Enclosing the natural occupation numbers of cyclopropanone

Cyclopropanone, C₃H₄O, has the SMILES O=C1CC1, whose order numbers its heavy atoms. The conformer taken has these (x, y, z) in Å and their images under x → −x and y → −y: O1 (0, 0, 2.14), C2 (0, 0, 0.94), C3 (0, 0.79, −0.31), H on C3 (−0.91, 1.29, −0.61). Ĥ is the Coulomb Hamiltonian of 22 electrons (8 more are frozen) in 13 orbitals: 4a₁² 5a₁² 2b₂² 6a₁² 1b₁² 7a₁² 3b₂² 1a₂² 2b₁² 8a₁² 4b₂² of Hartree–Fock (RHF) in cc-pVDZ, and the lowest 2 of the 9 virtual combinations closest to the STO-3G space. Its rounded integrals define a finite-basis problem, not the continuum one. Energies are in mEh, with totals counted from E(RHF) = −190.740 Eh. The Fock levels are 4a₁ −1402 (66% on O1), 5a₁ −1149, 2b₂ −866 (36% on H), 6a₁ −758 (23% on H), 1b₁ −673 (33% on H), 7a₁ −670 (62% on O1), 3b₂ −608 (48% on O1), 1a₂ −550 (52% on H), 2b₁ −513 (62% on O1), 8a₁ −463, 4b₂ −384 (43% on O1), 3b₁ 220 (56% on C2) and 5b₂ 440. Percentages are uncertified weights of orbitals on atoms (all H together) and, below, of vectors in excitations i → a of the RHF determinant (only the largest are listed).

ψ is the lowest of 635 ¹A₁ states (in C₂v), and n₁ ≥ … ≥ n₁₃ are the eigenvalues of its spin-summed one-electron density matrix. Given sharp floors L under its energy and β under the next level, bound them from the energies E and occupations of trial states φ: the normalized Møller–Plesset wavefunctions through a given order. Bounds are rounded outwards. Widths are taken from the printed bounds; other table entries, intermediate steps and diagnostics use unrounded values.

As an exception, sums of occupations come from their rounded bounds. The margin (±) from Weyl's inequality is rounded up.

The second ¹A₁ level (56% 2b₁ → 3b₁), rounded down, is β = 417. A verified Cholesky factorization of Ĥ − β plus a rank-one term proves that only ψ lies below it (this step needs the whole matrix, and is not timed below). A converged Temple bound gives L ≈ −43.3654. By Eckart, the angle between φ and ψ has sin²θ ≤ (E − L)/(β − L). Half of any orbital's occupation is a probability, sin²α, and no measurement separates two states by more than their angle, so α moves by at most θ. By min–max this holds for each n_k.

Order 2 lies 1.0241 above L, so θ ≤ arcsin √(1.0241/460.365) ≈ 0.04719. Its n₁₂ = 0.0394 has α = 0.1407, so ψ's lies between 2 sin²(0.1407 − θ) and 2 sin²(0.1407 + θ), in [0.017, 0.070]. Its n₁₁ = 1.9644 has α = 1.4369, so ψ's lies between 2 sin²(1.4369 − θ) and 2 sin²(1.4369 + θ), in [1.935, 1.985]. Weyl's inequality with the trace distance gives only n₁₂ = 0.0394 ± 0.0944, which does not even prove it positive. The last column divides by the uncertified true n₁₂ = 0.0545.
φ | dimension | ms to find φ | E − L | θ ≤ | true θ (uncertified) | n₁₁ of φ | of ψ | n₁₂ of φ | of ψ | width/n₁₂
RHF | 1 | <0.1 | 43.4 | 0.312 | 0.20 | 2 | [1.811, 2] | 0 | [0, 0.189] | 3.5
order 1 | 78 | 0.6 | 5.90 | 0.114 | 0.083 | 1.9800 | [1.910, 2] | 0.0230 | [0, 0.097] | 1.8
order 2 | 635 | 0.9 | 1.02 | 0.0472 | 0.035 | 1.9644 | [1.935, 1.985] | 0.0394 | [0.017, 0.070] | 0.97
order 3 | 635 | 1 | 0.191 | 0.0204 | 0.015 | 1.9558 | [1.942, 1.967] | 0.0481 | [0.036, 0.062] | 0.48
order 4 | 635 | 1 | 0.0363 | 0.00889 | 0.0065 | 1.9520 | [1.946, 1.958] | 0.0518 | [0.046, 0.058] | 0.22
order 6 | 635 | 2 | 0.00133 | 0.00171 | 0.0011 | 1.9497 | [1.9486, 1.9508] | 0.0541 | [0.0530, 0.0553] | 0.042
order 8 | 635 | 2 | 5.50×10⁻⁵ | 0.000346 | 0.00020 | 1.9494 | [1.94913, 1.94958] | 0.0545 | [0.05424, 0.05470] | 0.0084

With order 8's θ ≤ 0.000346, the largest occupations are:
occupation | φ's natural orbital | in φ | α | in ψ
n₁ | 54% 4a₁ | 1.99997 | 1.56716 | [1.999968, 1.999979]
n₂ | 56% 5a₁ | 1.99975 | 1.55969 | [1.999737, 1.999769]
n₃ | 100% 1a₂ | 1.99963 | 1.55728 | [1.999615, 1.999654]
n₄ | 94% 2b₂ | 1.99962 | 1.55702 | [1.999601, 1.999640]
n₅ | 53% 7a₁ | 1.99957 | 1.55615 | [1.999550, 1.999592]
n₆ | 90% 1b₁ | 1.99916 | 1.55033 | [1.999133, 1.999191]
n₇ | 61% 6a₁ | 1.99821 | 1.54084 | [1.998163, 1.998247]
n₈ | 79% 3b₂ | 1.99698 | 1.53192 | [1.99692, 1.99704]
n₉ | 84% 4b₂ | 1.99611 | 1.52667 | [1.99604, 1.99617]
n₁₀ | 94% 8a₁ | 1.98355 | 1.47998 | [1.98342, 1.98368]
n₁₁ | 90% 2b₁ | 1.94935 | 1.41099 | [1.94913, 1.94958]

The weak occupations, from n₁₂ on and including those not shown, add up to [0.07770, 0.07847], while 22 less the others gives [0.0774, 0.0788]. Between 0.02 and 1.98, a common rule for choosing active orbitals, lie n₁₁ to n₁₃, and provably no others. Lowering L by 0.1 would widen n₁₂ to [0.045, 0.065], by 1 to [0.028, 0.089] and by 10 to [0.0007, 0.1886].